Relaxation rate of a birth–death process with mate-limited reproduction

A count n = 0, 1, 2, … rises by one at rate b(n) = 2(n + 1) + 0.25n²/(n + 4) (stimulated and spontaneous emission + mate-limited reproduction) and falls by one at rate d(n) = 0.2n(n + 4) (recombination with an excess partner). Bound the generator's gap Δ, with no cut-off on n.

Bounds are rounded outwards (lower ones down, upper ones up), and the constant B in Hardy's inequality is rounded up. Percentages come from the printed bounds.

For any observable f, the differences f(n+1) − f(n) decay under a tridiagonal matrix whose row n is −d(n), a(n) = b(n) + d(n+1), −b(n+1). Constants drop out, so its lowest level is Δ. A positive trial vector with successive ratios v(n) gives Chen's Barta-type bound Δ ≥ inf κ(n), κ = a(n) − d(n)/v(n−1) − b(n+1)v(n).
With v = 1, κ = (8n³ + 47n² − 65n − 420)/[20(n + 4)(n + 5)], and runs −1.05, −43/60, −0.355, 3/140, 73/180, 0.794, …. Its least value is at n = 0, and gives no bound.

From π(n+1)/π(n) = b(n)/d(n+1), the equilibrium π runs 0.0151, 0.0302, 0.0509, 0.0748, 0.0972, 0.1134, 0.1200, 0.1161, 0.1035, 0.0855, 0.0658, 0.0474, 0.0321, 0.0205, 0.0124, 0.0071, 0.0039, 0.0020, …, with median 6. Hardy's inequality gives Δ ≥ 1/(4B), where B is the largest product of a tail's probability and the resistance Σ1/(πb) between it and the median. From the unrounded π, the largest on each side are 0.0151 × 47.8 for n ≤ 0 and 0.279 × 1.56 for n ≥ 9. So Δ ≥ 1/(4 × 0.722) ≥ 0.346.

To force κ ≥ x, take p(n) = b(n+1)v(n) from the pivots p(n) = a(n) − x − b(n)d(n)/p(n−1). Long values of b, d and a are shown to five digits, but used unrounded:
n | b | d | a | p at x = 0.95, rounded down | at 0.97, up
0 | 2 | 0 | 3 | 2.05 | 2.03
1 | 4.05 | 1 | 6.45 | 3.524 | 3.485
2 | 37/6 | 2.4 | 311/30 | 5.216 | 5.15
3 | 233/28 | 4.2 | 2061/140 | 7.07 | 6.966
4 | 10.5 | 6.4 | 19.5 | 9.045 | 8.884
5 | 457/36 | 9 | 889/36 | 11.11 | 10.87
6 | 14.9 | 12 | 30.3 | 13.25 | 12.89
7 | 753/44 | 15.4 | 7989/220 | 15.47 | 14.9
8 | 58/3 | 19.2 | 641/15 | 17.78 | 16.86
9 | 1121/52 | 23.4 | 2577/52 | 20.23 | 18.67
10 | 333/14 | 28 | 795/14 | 22.91 | 20.15
11 | 1561/60 | 33 | 773/12 | 25.99 | 20.84
12 | 28.25 | 38.4 | 72.45 | 29.76 | 19.43
13 | 2073/68 | 44.2 | 80.885 | 34.65 | 10.57
14 | 589/18 | 50.4 | 1615/18 | – | −67.27
As p(13) ≥ b(14), continue with v = 1. Then κ(14 + j) − 0.95 ≥ (2j³ + 91j² + 1313j + 5834)/[5(j + 18)(j + 19)] ≥ 0, so Δ ≥ 0.95. The pivot −67.27 shows that a finite block has a level at or below 0.97, so Δ ≤ 0.97.

The same two tests, with x optimized:
pivots kept | tail v | Δ ≥ | Δ ≤ | width over the best upper bound | seconds
3 | 1 | none | 1.68 | – | 0.1
7 | 1 | 0.509 | 1.16 | 68% | 0.1
10 | 1 | 0.873 | 1.030 | 16% | 0.1
14 | 1 | 0.9546 | 0.971 | 1.7% | 0.1
17 | 1 | 0.95943 | 0.9616 | 0.23% | 0.1
21 | 1 | 0.959908 | 0.959993 | 0.0089% | 0.1
24 | 1 | 0.959921 | 0.959927 | <0.001% | 0.1

So 0.959921 ≤ Δ ≤ 0.959927, a width of under 0.001% of the upper bound. Hardy reaches 36% of that bound. The test function n has ⟨b⟩/Var n ≈ 16.46/10.84, about 1.58 times that bound (uncertified).